Beyond T2 with three-electron density matrices: H₂PO⁺ with P–O at 2.9 Å, (8e, 8o)

The model geometry is planar C2v, with these bond lengths in Å: P–O 1.46; each P–H 1.42. Angle: H1–P–H2 115°. From there P–O is set to 2.9 Å, the pieces moving rigidly. H is the Coulomb Hamiltonian of 8 electrons in the 8 natural orbitals of a ¹A₁ CASSCF/def2-SVP solution, with 8 inner orbitals (5 a₁, 1 b₁, 2 b₂) kept full. This finite model is defined by its integrals in double precision, and its lower bounds say nothing about the continuum.

Orbitals (C2v labels; main atomic weights):
1 (a₁): σ(P–H); P 3s 58%, H 1s 31%
2 (b₂): σ(P–H); P 3p 49%, H 1s 48%
3 (a₁): σ(P–O); O 2p 49%, P 3p 36%
4 (b₁): π(P–O); O 2p 51%, P 3p 49%
5 (b₁): π*(P–O); P 3p 51%, O 2p 49%
6 (a₁): σ*(P–O); O 2p 51%, P 3p 32%
7 (a₁): σ*(P–H); H 1s 53%, P 3p 26%
8 (b₂): σ*(P–H); H 1s 49%, P 3p 48%

The determinant Φ with occupations |22220000⟩ lies at −415.7388 hartree. E is H's lowest singlet eigenvalue, in millihartree (mEh) from there, and −E will be called the correlation energy. How much of the gap that the two-electron conditions leave do the four three-electron conditions close, and which of them matter?

Energy bounds are rounded outwards (lower ones down, upper ones up). The gaps and percentages that follow come from the printed numbers, except the last sentence's shares, which are rounded to add up to 100%.

⟨H⟩ is linear in the one- and two-electron density matrices (the moments), so its minimum under conditions that every state obeys is a lower bound, here certified in interval arithmetic. The minimizing moments are called the optimum. With annihilators a, occupations n = a†a and their total N, ⟨B†B⟩ ≥ 0 for any linear combination B of monomials aa (D), a†a† (Q) or a†a (G). For aaa (T1) or a†aa (T2), the three-electron terms cancel in ⟨B†B + BB†⟩ ≥ 0. The moments are spin-invariant, and obey the sum rules ⟨X(N − 8)⟩ = ⟨XS_z⟩ = 0 for X = 1 or a†a.

Full CI (492 ¹A₁ functions) gives a state Ψ with the leading weights |22220000⟩ 0.288, |22202000⟩ 0.234, |22111100⟩ 0.203, |22020200⟩ 0.129, |22002200⟩ 0.116, |12211010⟩ 0.0017. With such a weight, Φ may lie well above the Hartree–Fock determinant, which would make relative gaps look smaller. Ψ proves E ≤ −431.5888 and is numerically exact, so a lower bound's gap to that is its own slack. With two-electron moments alone:
conditions | E ≥ | gap | gap over −E | seconds
DQG | −451.52 | 19.9312 | 4.6% | 0.1
DQG+T1 | −436.39 | 4.8012 | 1.1% | 0.3
DQG+T1+T2 | −432.232 | 0.6432 | 0.15% | 1.5

T1 and T2 each ask only that a sum of two squares be positive. With three-electron moments as further unknowns, each square can be held positive alone: ⟨B†B⟩ ≥ 0 for B of type aaa (D3) and a†a†a† (Q3), which add up to T1, and a†aa (E3) and a†a†a (F3), which add up to T2. The sum rules, now also with X = a†a†aa, tie the 56 electron triples to the 28 pairs. The unknowns grow from 352 to 4,488, and the new conditions are matrices of these sizes, by spatial symmetry.
operators | a₁ | a₂ | b₁ | b₂
D3, Q3, spin 1/2 | 52 | 32 | 42 | 42
D3, Q3, spin 3/2 | 12 | 16 | 14 | 14
E3, F3, spin 1/2 | 160 | 96 | 128 | 128
E3, F3, spin 3/2 | 64 | 48 | 56 | 56

Each line below adds some of them to DQG+T1+T2. An eigenvalue is the least value of a condition's mean square over B with coefficients of norm 1, and the last column has those below −10⁻⁵ of the conditions left out, at the optimum found. That optimum is uncertified. Its three-electron moments do not enter ⟨H⟩ and need not be unique, so one violated inequality can sometimes be mended at no cost, even where the whole condition cannot.
added | E ≥ | gap over −E | share of the DQG+T1+T2 gap closed | seconds | eigenvalues
D3 and Q3 | −432.215 | 0.15% | 2.6% | 41 | E3 −0.012, F3 −0.014
E3 | −431.896 | 0.071% | 52% | 43 | D3 −0.00005, Q3 −0.0014, F3 −0.0020
F3 | −431.861 | 0.063% | 58% | 49 | D3 −0.0017, Q3 −0.00006, E3 −0.0019
E3 and F3 | −431.6730 | 0.020% | 87% | 59 | D3 −0.00002, Q3 −0.00002
all four | −431.6702 | 0.019% | 87% | 61 | –

With D3 and Q3, the optimum violates F3, for example on orbitals 3 [σ(P–O)], 4 [π(P–O)], 5 [π*(P–O)], 6 [σ*(P–O)] and 7 [σ*(P–H)]. Take B₁ = a†₃↑a†₄↑a₆↓, B₂ = a†₅↑a†₆↑a₆↓ and B₃ = a†₅↑a†₆↑a₇↓.
rounded mean of | Ψ | optimum
B₁†B₁ = (1−n₃↑)(1−n₄↑)n₆↓ = n₆↓ − n₃↑n₆↓ − n₄↑n₆↓ + n₃↑n₄↑n₆↓ | 0.1194 | 0.1178
B₂†B₂ = (1−n₅↑)(1−n₆↑)n₆↓ | 0.0168 | 0.0147
B₃†B₃ = (1−n₅↑)(1−n₆↑)n₇↓ | 0.0038 | 0.0043
B₁†B₂ = n₆↓a†₅↑a†₆↑a₄↑a₃↑ | 0.0428 | 0.0399
B₁†B₃ = a†₆↓a₄↑a₃↑a†₅↑a†₆↑a₇↓ = a†₅↑a†₆↑a†₆↓a₇↓a₄↑a₃↑ | 0.0000 | 0.0006
B₂†B₃ = (1−n₅↑)(1−n₆↑)a†₆↓a₇↓ | −0.0014 | −0.0040
For B = B₁ − 3B₂ − 2B₃, the last column gives ⟨B†B⟩ = 0.1178 + 9×0.0147 + 4×0.0043 − 6×0.0399 − 4×0.0006 − 12×0.0040 = −0.0225, against 0.0122 in Ψ. T2 lets this pass, because the optimum's ⟨BB†⟩ is about 0.60, which makes up for it. Imposing this 3×3 block alone gains next to nothing.

With E3, the optimum violates F3, for example on orbitals 1, 2 [σ(P–H)], 3 [σ(P–O)], 4 [π(P–O)], 5 [π*(P–O)] and 6 [σ*(P–O)]. Take B₁ = a†₆↑a†₆↓a₅↓, B₂ = a†₃↑a†₃↓a₅↓, B₃ = a†₂↑a†₂↓a₄↓ and B₄ = a†₁↑a†₁↓a₄↓.
rounded mean of | Ψ | optimum
B₁†B₁ = n₅↓(1−n₆↑)(1−n₆↓) = n₅↓ − n₅↓n₆↑ − n₅↓n₆↓ + n₅↓n₆↑n₆↓ | 0.239593 | 0.238972
B₂†B₂ = (1−n₃↑)(1−n₃↓)n₅↓ | 0.119295 | 0.119279
B₃†B₃ = (1−n₂↑)(1−n₂↓)n₄↓ | 0.005615 | 0.005805
B₄†B₄ = (1−n₁↑)(1−n₁↓)n₄↓ | 0.001502 | 0.001270
B₁†B₂ = n₅↓a†₃↑a†₃↓a₆↓a₆↑ | −0.168237 | −0.168082
B₁†B₃ = a†₅↓a₆↓a₆↑a†₂↑a†₂↓a₄↓ = a†₂↑a†₂↓a†₅↓a₆↓a₆↑a₄↓ | −0.000136 | −0.003209
B₁†B₄ = a†₅↓a₆↓a₆↑a†₁↑a†₁↓a₄↓ = a†₁↑a†₁↓a†₅↓a₆↓a₆↑a₄↓ | −0.000026 | −0.002204
B₂†B₃ = a†₅↓a₃↓a₃↑a†₂↑a†₂↓a₄↓ = a†₂↑a†₂↓a†₅↓a₄↓a₃↓a₃↑ | 0.000083 | 0.003301
B₂†B₄ = a†₅↓a₃↓a₃↑a†₁↑a†₁↓a₄↓ = a†₁↑a†₁↓a†₅↓a₄↓a₃↓a₃↑ | 0.000007 | 0.001473
B₃†B₄ = n₄↓a†₁↑a†₁↓a₂↓a₂↑ | 0.002546 | 0.002492
For B = 5B₁ + 7B₂ − 7B₃ + 13B₄, the last column gives ⟨B†B⟩ = 25×0.238972 + 49×0.119279 + 49×0.005805 + 169×0.001270 − 70×0.168082 + 70×0.003209 − 130×0.002204 − 98×0.003301 + 182×0.001473 − 182×0.002492 = −0.018540, against 0.123571 in Ψ. T2 lets this pass, because the optimum's ⟨BB†⟩ is about 103, which makes up for it. Imposing this 4×4 block alone gains next to nothing.

With F3, the optimum violates E3, for example on orbitals 4 [π(P–O)], 5 [π*(P–O)], 6 [σ*(P–O)] and 7, 8 [σ*(P–H)]. Take B₁ = a†₈↓a₅↓a₄↑, B₂ = a†₈↓a₅↑a₄↓ and B₃ = a†₆↑a₈↑a₇↑.
rounded mean of | Ψ | optimum
B₁†B₁ = n₄↑n₅↓(1−n₈↓) = n₄↑n₅↓ − n₄↑n₅↓n₈↓ | 0.03522 | 0.03488
B₂†B₂ = n₄↓n₅↑(1−n₈↓) | 0.03521 | 0.03484
B₃†B₃ = (1−n₆↑)n₇↑n₈↑ | 0.00017 | 0.00014
B₁†B₂ = (1−n₈↓)a†₄↑a†₅↓a₅↑a₄↓ | 0.03493 | 0.03460
B₁†B₃ = a†₄↑a†₅↓a₈↓a†₆↑a₈↑a₇↑ = −a†₄↑a†₅↓a†₆↑a₈↓a₈↑a₇↑ | 0.00000 | 0.00010
B₂†B₃ = a†₄↓a†₅↑a₈↓a†₆↑a₈↑a₇↑ = −a†₄↓a†₅↑a†₆↑a₈↓a₈↑a₇↑ | 0.00000 | 0.00067
For B = B₁ − B₂ + B₃, the last column gives ⟨B†B⟩ = 0.03488 + 0.03484 + 0.00014 − 2×0.03460 + 2×0.00010 − 2×0.00067 = −0.00048, against 0.00074 in Ψ. T2 lets this pass, because the optimum's ⟨BB†⟩ is about 0.35, which makes up for it. Imposing this 3×3 block alone gains next to nothing.

The optima can be compared with Ψ. In this selection, n with no arrow counts both spins, and S is an orbital's spin.
rounded mean of | Ψ | all four | DQG+T1+T2 | DQG
n₁ | 1.982 | 1.982 | 1.981 | 1.967
n₂ | 1.967 | 1.967 | 1.966 | 1.958
n₃ | 1.286 | 1.286 | 1.290 | 1.344
n₄ | 1.069 | 1.069 | 1.075 | 1.091
n₅ | 0.931 | 0.931 | 0.922 | 0.896
n₆ | 0.717 | 0.717 | 0.715 | 0.674
n₇ | 0.028 | 0.028 | 0.029 | 0.038
n₈ | 0.021 | 0.021 | 0.022 | 0.031
a†₅↑a†₅↓a₄↓a₄↑ | −0.392 | −0.392 | −0.392 | −0.466
a†₆↑a†₆↓a₃↓a₃↑ | −0.365 | −0.365 | −0.365 | −0.440
a†₇↑a†₇↓a₂↓a₂↑ | −0.064 | −0.064 | −0.064 | −0.079
S₃·S₄ | −0.110 | −0.110 | −0.112 | −0.038
S₅·S₆ | −0.110 | −0.110 | −0.112 | −0.029

So −431.6702 ≤ E ≤ −431.5888. The three-electron conditions divide the gap by about 0.6432/0.0814 = 7.9, for 41 times the run time. What is left is the sum of the certificate's squares in Ψ. In the one found, before rounding, F3 holds 52%, E3 holds 43%, Q3 holds 3% and the others 2%.